Ising model on the centred rectangular lattice, with J₁, J₃, J₅ and h

The infinite centred rectangular lattice consists of the integer points (x, y) with x + y even, with metric R² = x² + 2y². Each site has a spin σ = ±1, and H = Σ J σᵢσⱼ − Σ h σᵢ, counting each pair once, with couplings labelled by symmetry class.

class | R² | example | pairs per site
1 | 3 | (0,0) to (1,1) | 2
3 | 8 | (0,0) to (0,2) | 1
5 | 12 | (0,0) to (2,2) | 2

Bound the ground-state energy per site, E₀, for (J₁, J₃, J₅, h) = (3, 1, 1, 1), (5, 2, 2, 1), (3, −1, 1, 6), (3, 1, −1, 12), (2, 1, −1, 1), (4, −1, 3, 1) and (−3, −1, 1, 1).

With spatial averages M = ⟨σ⟩ and C = ⟨σᵢσⱼ⟩, the energy per site is E = 2J₁C₁ + J₃C₃ + 2J₅C₅ − hM. An inequality that holds in every state of a small cluster can be averaged over all the cluster's symmetry images. That makes it a linear constraint on these moments in any configuration, periodic or not. Below, a, b, c, … are the values on a cluster's sites, in order, and brackets give the classes of their pairs. Each step adds a constraint that the last optimum violates, and minimizes E again. The steps were picked from a wider search, with the final certificate known.

For (3, 1, 1, 1), E = −M + 6C₁ + C₃ + 2C₅. Term by term, E ≥ −10 at the moments (M, C₁, C₃, C₅) = (1, −1, −1, −1).
On the pair a (0,0), b (2,2) [in class 5], L₁ = ⟨(1−a)(1−b)⟩ = 1 − 2M + C₅ ≥ 0. It was −2 at the last optimum; now linear programming gives E ≥ −9 at (0, −1, −1, −1).
On the straight row a (0,0), b (1,1), c (2,2) [ab, bc in class 1; ac in 5], ⟨(a+b+c)²⟩ = 3 + 4C₁ + 2C₅ ≥ 1, as the sum is odd, so L₂ = 1 + 2C₁ + C₅ ≥ 0. It was −2; now E ≥ −6 at (1, −1, −1, 1).
On (0,0), (1,1) [in class 1], L₃ = ⟨(1−a)(1−b)⟩ = 1 − 2M + C₁ ≥ 0. It was −2; now E ≥ −5 at (0, −1, −1, 1).
On (0,0), (1,1), (0,2) [ab, bc in 1; ac in 3], (a+b+c)² ≥ 1 gives L₄ = 1 + 2C₁ + C₃ ≥ 0. It was −2; now E ≥ −10/3 at (1/3, −1/3, −1/3, −1/3).
The certificate is E + 10/3 = (1/6)L₁ + (11/6)L₂ + (1/3)L₃ + L₄, in which no term is negative. From above, a search of periodic cells suggests σ = −1 only where y ≡ 0 mod 3 (3-site cell). Per cell 4 of 6, 2 of 3 and 4 of 6 pairs are antiparallel, which matches the optimum, so E₀ = −10/3.
Relative to the ordering energy (a uniformly random configuration’s energy minus this one’s), 10/3, the gap went 200%, 170%, 80%, 50%, 0, and dropping one constraint reopens it to 5.0% (L₁), 110% (L₂), 20% (L₃) or 50% (L₄). The simpler choice of σ = −1 only where x ≡ 0 mod 2 (2-site cell) has moments (0, −1, 1, 1), so the certificate's nonzero term is L₁ = 2, and it lies (1/6)·2 = 1/3 above the lower bound.

For (5, 2, 2, 1), E = −M + 10C₁ + 2C₃ + 4C₅. With L₁ to L₄, E ≥ −6 at (0, 0, −1, −1).
The certificate is E + 6 = (1/2)L₁ + (7/2)L₂ + (3/2)L₄ + (1/2)(1 + C₃). Take σ = −1 only where y ≡ 0, 1 mod 4 (4-site cell). Per cell 4 of 8, 4 of 4 and 8 of 8 pairs are antiparallel, which matches the optimum, so E₀ = −6.
Relative to the ordering energy, 6, dropping one constraint reopens the gap to 8.3% (L₁), 100% (L₂) or 33% (L₄). For general couplings the multipliers are h/2 on L₁, (4J₅ − h)/2 on L₂, (2J₁ − 4J₅ + h)/2 on L₄ and (2J₃ + 4J₅ − 2J₁ − h)/2 on (1 + C₃). Varying h alone, the proof holds for 0 ≤ h ≤ 2. Above 2 the structure is beaten by σ = −1 only where y ≡ 0 mod 3 (3-site cell), with moments (1/3, −1/3, −1/3, −1/3).

For (3, −1, 1, 6), E = −6M + 6C₁ − C₃ + 2C₅. With L₁ to L₄, E ≥ −17/3 at (1/3, −1/3, 1, −1/3).
The certificate is E + 17/3 = (1/3)L₁ + (5/3)L₂ + (8/3)L₃ + (1 − C₃). Take σ = −1 only where x ≡ 0 mod 3 (3-site cell). Per cell 4 of 6, 0 of 3 and 4 of 6 pairs are antiparallel, which matches the optimum, so E₀ = −17/3.
Relative to the ordering energy, 17/3, dropping one constraint reopens the gap to 5.9% (L₁), 59% (L₂) or 94% (L₃). As C₁ = −1/3 − (1/3)L₁ + (1/3)L₂ + (1/3)L₃, any configuration within ε of E₀ has −1/3 − ε ≤ C₁ ≤ −1/3 + (1/5)ε.

For (3, 1, −1, 12), E = −12M + 6C₁ + C₃ − 2C₅. With L₁ to L₄, E ≥ −9 at (1, 1, −1, 1).
On (0,0), (0,2) [in class 3], L₅ = ⟨(1−a)(1−b)⟩ = 1 − 2M + C₃ ≥ 0. It was −2; now E ≥ −25/3 at (1/3, −1/3, −1/3, 1).
On a (1,−1), b (0,0), c (2,0), d (−1,1), e (1,1), f (0,2), g (2,2) [ab, ac, bd, be, ce, df, ef, eg in 1; bc, de, fg in a further class 2, with R² = 4; ae, bf, cg in 3; cd, dg in a further class 4, with R² = 11; ad, bg, cf in 5; af, ag in a further class 7, with R² = 19], ⟨(2a+2b+c−d+e+f−g−2)²⟩ = 17 − 20M + 12C₁ + 6C₃ − 6C₅ ≥ 1, so L₆ = 8 − 10M + 6C₁ + 3C₃ − 3C₅ ≥ 0. It was −4/3; now E ≥ −8 at (1/2, 0, 0, 1).
The certificate is E + 8 = (9/2)L₃ + (1/4)L₅ + (1/4)L₆ + (5/4)(1 − C₅). Take σ = −1 only at (0,0), with periods (2,2), (2,−2) (4-site cell). Per cell 4 of 8, 2 of 4 and 0 of 8 pairs are antiparallel, which matches the optimum, so E₀ = −8.
Relative to the ordering energy, 8, the gap went 13%, 4.2%, 0, and dropping one constraint reopens it to 38% (L₃), 4.2% (L₅) or 4.2% (L₆). For general couplings the multipliers are (3h − 4J₁ − 6J₃)/4 on L₃, (2J₃ + 3h − 12J₁)/8 on L₅, (4J₁ + 2J₃ − h)/8 on L₆ and (3h − 12J₁ − 6J₃ − 16J₅)/8 on (1 − C₅). Varying J₃ alone, the proof holds for 0 ≤ J₃ ≤ 8/3. Below 0 the structure is beaten by σ = −1 only where x ≡ 0 mod 2 (2-site cell), with moments (0, −1, 1, 1).

For (2, 1, −1, 1), E = −M + 4C₁ + C₃ − 2C₅. With L₁ to L₆, E ≥ −5 at (0, −1, 1, 1).
The certificate is E + 5 = (1/2)L₃ + L₄ + (3/2)(1 + C₁) + 2(1 − C₅). Take σ = −1 only where x ≡ 0 mod 2 (2-site cell). Per cell 4 of 4, 0 of 2 and 0 of 4 pairs are antiparallel, which matches the optimum, so E₀ = −5.
Relative to the ordering energy, 5, dropping one constraint reopens the gap to 4.0% (L₃) or 32% (L₄). The simpler choice of σ = +1 everywhere has moments (1, 1, 1, 1), so the certificate's nonzero terms are L₄ = 4 and 1 + C₁ = 2, and it lies 4 + (3/2)·2 = 7 above the lower bound.

For (4, −1, 3, 1), E = −M + 8C₁ − C₃ + 6C₅. With L₁ to L₆, E ≥ −7 at (0, 0, 1, −1).
The certificate is E + 7 = (1/2)L₁ + 4L₂ + (1 − C₃) + (3/2)(1 + C₅). Take σ = −1 only where x ≡ 0, 1 mod 4 (4-site cell). Per cell 4 of 8, 0 of 4 and 8 of 8 pairs are antiparallel, which matches the optimum, so E₀ = −7.
Relative to the ordering energy, 7, dropping one constraint reopens the gap to 7.1% (L₁) or 114% (L₂). For general couplings the multipliers are h/2 on L₁, J₁ on L₂, −J₃ on (1 − C₃) and (4J₅ − 2J₁ − h)/2 on (1 + C₅). Varying h alone, the proof holds for 0 ≤ h ≤ 4. Above 4 the structure is beaten by σ = −1 only where x ≡ 0 mod 3 (3-site cell), with moments (1/3, −1/3, 1, −1/3).

For (−3, −1, 1, 1), E = −M − 6C₁ − C₃ + 2C₅. With L₁ to L₆, E ≥ −9 at (0, 1, 1, −1).
On the sites of L₂, (a−b+c)² ≥ 1 gives L₇ = 1 − 2C₁ + C₅ ≥ 0. It was −2; now E ≥ −6 at (1, 1, 1, 1).
The certificate is E + 6 = (1/2)L₁ + (3/2)L₇ + 3(1 − C₁) + (1 − C₃). Take σ = +1 everywhere. Per cell 0 of 2, 0 of 1 and 0 of 2 pairs are antiparallel, which matches the optimum, so E₀ = −6.
Relative to the ordering energy, 6, the gap went 50%, 0, and dropping one constraint reopens it to 50% (L₇). Dropping just L₁ costs nothing. As C₅ = 1 + L₇ − 2(1 − C₁), and C₅ ≤ 1 always, any configuration within ε of E₀ has 1 − (2/3)ε ≤ C₅ ≤ 1.

The searches whose results were kept took 0.3 s.